Bose–Hubbard model on the triangular bilayer at fixed chemical potential: moment bootstrap

Each site of the infinite triangular bilayer (one layer directly above the other) holds any number of bosons, n = b†b. A site has 6 in-plane bonds and 1 interlayer bond.
H = −Σ_in-plane (b_i†b_j + h.c.) − Σ_interlayer (b_i†b_j + h.c.) + 20 Σ n_i(n_i − 1) − 16 Σ n_i.
Bound e, the lowest energy per site over all particle numbers.

Bounds and proved ranges are rounded outwards (lower ends down, upper ends up). Gaps come from the rounded bounds.

For a first lower bound, dropping (b_i − b_j)†(b_i − b_j) ≥ 0 from every bond leaves 20n(n − 1) − 23n on each site. For n = 0, 1, 2, … this convex function starts 0, −23, −6, 51, so e ≥ −23.

Trial states give the upper bounds −16.002 from a mean-field product with ⟨n⟩ = 1.00 and |⟨b⟩| = 0.18; −16.136 from a product of clusters of 4 sites. A pair gas starts from n = 1 everywhere, with energy −16. Exciting a bond to the normalized first-order correction to its two sites costs Δ = 40, with matrix element τ = 2 on in-plane and interlayer bonds. Let ψ be the square root of a distribution that excites disjoint bonds with weight y² each, y = 0.048. As ψ ≥ 0 and no off-diagonal element of H is positive, other hops can be dropped, and a bond that is excited with probability w adds at most w(Δ − 2τ/y). The monomer–dimer recursion gives w ≥ 0.002237. With 3 and 1/2 bonds per site that adds at most −0.339, so e ≤ −16.339.

The bootstrap works with the moments of a large periodic lattice's ground state, which stays a ground state when averaged over the space group, complex conjugation and the global phase. Let 1 be a neighbour of site 0 across an in-plane bond and 2 be a neighbour across an interlayer bond, and average over the choices. Then
e = −16⟨n⟩ + 20⟨b†²b²⟩ − 6⟨b₀†b₁⟩ − ⟨b₀†b₂⟩.
Minimizing this under constraints that the ground state obeys gives a lower bound. For any operators O, the matrix ⟨O†O′⟩ is positive (positivity), and ⟨[H, O]⟩ = 0 (stationarity). As no O can lower the energy, the matrix G(O, O′) = ½⟨O†[H, O′] + O′†[H, O]⟩ is positive too (stability). For example,
G(b, b) = 16⟨n⟩ − 40⟨b†²b²⟩ + 6⟨b₀†b₁⟩ + ⟨b₀†b₂⟩
G(b†, b†) = −16 + 64⟨n⟩ + 40⟨b†²b²⟩ − 6⟨b₀†b₁⟩ − ⟨b₀†b₂⟩
G(n, n) = 6⟨b₀†b₁⟩ + ⟨b₀†b₂⟩
G(b², b²) = −8⟨b†²b²⟩ − 80⟨b†³b³⟩ + 12⟨b₀†²b₀b₁⟩ + 2⟨b₀†²b₀b₂⟩
G(b†b², b†b²) = −24⟨b†²b²⟩ − 104⟨b†³b³⟩ − 40⟨b†⁴b⁴⟩ + 12⟨b₀†²b₀b₁⟩ + 2⟨b₀†²b₀b₂⟩ + 6⟨b₀†³b₀²b₁⟩ + ⟨b₀†³b₀²b₂⟩
G(b†², b†²) = 16 + 512⟨n⟩ + 488⟨b†²b²⟩ + 80⟨b†³b³⟩ − 24⟨b₀†b₁⟩ − 4⟨b₀†b₂⟩ − 12⟨b₀†²b₀b₁⟩ − 2⟨b₀†²b₀b₂⟩
G(b, b†b²) = −24⟨b†²b²⟩ − 40⟨b†³b³⟩ + 6⟨b₀†²b₀b₁⟩ + ⟨b₀†²b₀b₂⟩

The first rung is positivity for the operators 1, b₀², b₀³, and b, b† and n on site 0 and its 7 neighbours. Later rungs add stationarity and stability, which grow with the moments in use, and these groups of operators with their adjoints (not counting any that the first rung has):
hops (14 operators): b_i†b_j, n_j on bonds at site 0
far (36 operators): b within two steps
cubics (72 operators): b_i, n_i b_i, n_i b_j, b_i†b_j² on the hops' bonds
pairs (29 operators): b_i², b_i b_j there
quartics (43 operators): b_i†²b_i², b_i†²b_i b_j, n_i n_j there
integers: ⟨O†(n₀ − m)(n₀ − m − 1)O′⟩ is positive, for m = 0…3 and O of degree 2 or less
Each dual certificate is checked in interval arithmetic. Its residual is controlled by a priori bounds ⟨b†ᵏbᵏ⟩ ≤ 1.6, 0.91, 0.27, 0.13, … for k = 1, 2, …, which follow from G(bᵏ, bᵏ) ≥ 0.

Each row keeps the earlier constraints. Where there was a choice, the first column shows the gap that each candidate would leave, and the best was taken. Gaps to −16.339 are relative to the size of the best trial state's retained hopping energy, which is 0.652.
gap if added | added | moments | largest matrix | e ≥ | gap | seconds (other candidates excluded)
– | first rung | 13 | 9 | −23.113 | 1039% | 0.02
– | stationarity and stability | 22 | 9 | −23.113 | 1039% | 0.03
hops 154%, far 1039%, cubics 135%, pairs 1039%, quartics 730%, integers 1021% | cubics | 107 | 44 | −17.219 | 135% | 0.1
hops 80%, far 121%, pairs 127%, quartics 79%, integers 70% | integers | 168 | 44 | −16.794 | 70% | 0.3
hops 62%, far 45%, pairs 70%, quartics 68% | far | 234 | 62 | −16.631 | 45% | 0.6
hops 41%, pairs 43%, quartics 44% | hops | 291 | 62 | −16.606 | 41% | 1
pairs 41%*, quartics 32% | quartics | 1121 | 66 | −16.548 | 32% | 9
– | pairs | 1121 | 66 | −16.546 | 32% | 8
The last rung has 97 stationarity equations. Its gap is 136% without stability, 60% without cubics, 54% without far, 41%* without quartics, 39% without hops, 34% without integers and still 32% without stationarity or without pairs. An asterisk means that the solver stalled short of the optimum, and the entry is the best that was certified with those constraints or some of them.

Some optimal moments of the first and last rungs follow. They are uncertified, and quantities at an optimum use their unrounded values. Extremizing a moment on the last rung, with the energy held below the best trial state's, proves a range for it. A dash marks a first-rung moment that isn't in e, or a range that wasn't calculated.
moment | first rung | last rung | proved range
⟨n⟩ | 1.075 | 0.998 | 0.969 to 1.020
⟨b†²b²⟩ | 0.081 | 0.051 | 0.015 to 0.080
⟨b₀†b₁⟩ | 1.08 | 0.23 | 0.09 to 0.29
⟨b₀†b₂⟩ | 1.075 | 0.222 | –
⟨n₀n₁⟩ | – | 0.990 | –
⟨b†³b³⟩ | – | 0.001 | –
At the last optimum, G(b, b†b²)² ≤ G(b, b) G(b†b², b†b²) reads 0.386² ≤ 15.5 × 0.452. The bounds leave open whether the density is exactly 1. In all, −16.546 ≤ e ≤ −16.339. Fitted to the last rung's moments, the operator A ≈ b₀ + 11n₀b₀ − 0.69 Σ_in-plane b_j − 0.24 Σ_interlayer b_j + 0.17n₀ Σ_in-plane b_j − 0.096n₀ Σ_interlayer b_j − 1.28 Σ_in-plane n_j b_j + 2.79 Σ_interlayer n_j b_j has ⟨A†A⟩ = 0.061 before rounding, against 1.0 for its first term alone, so its square is a nearly tight constraint.

With stationarity, stability, cubics, integers and far added, at other chemical potentials:
coefficient of Σ n | e ≥ | trial state's e | ⟨n⟩
4 | −0.58 | −0.42 | 0.19 to 0.40
−6 | −6.95 | −6.49 | 0.74 to 1.01
−26 | −27.11 | −26.36 | 0.99 to 1.27
−36 | −40.43 | −38.93 | 1.21 to 1.72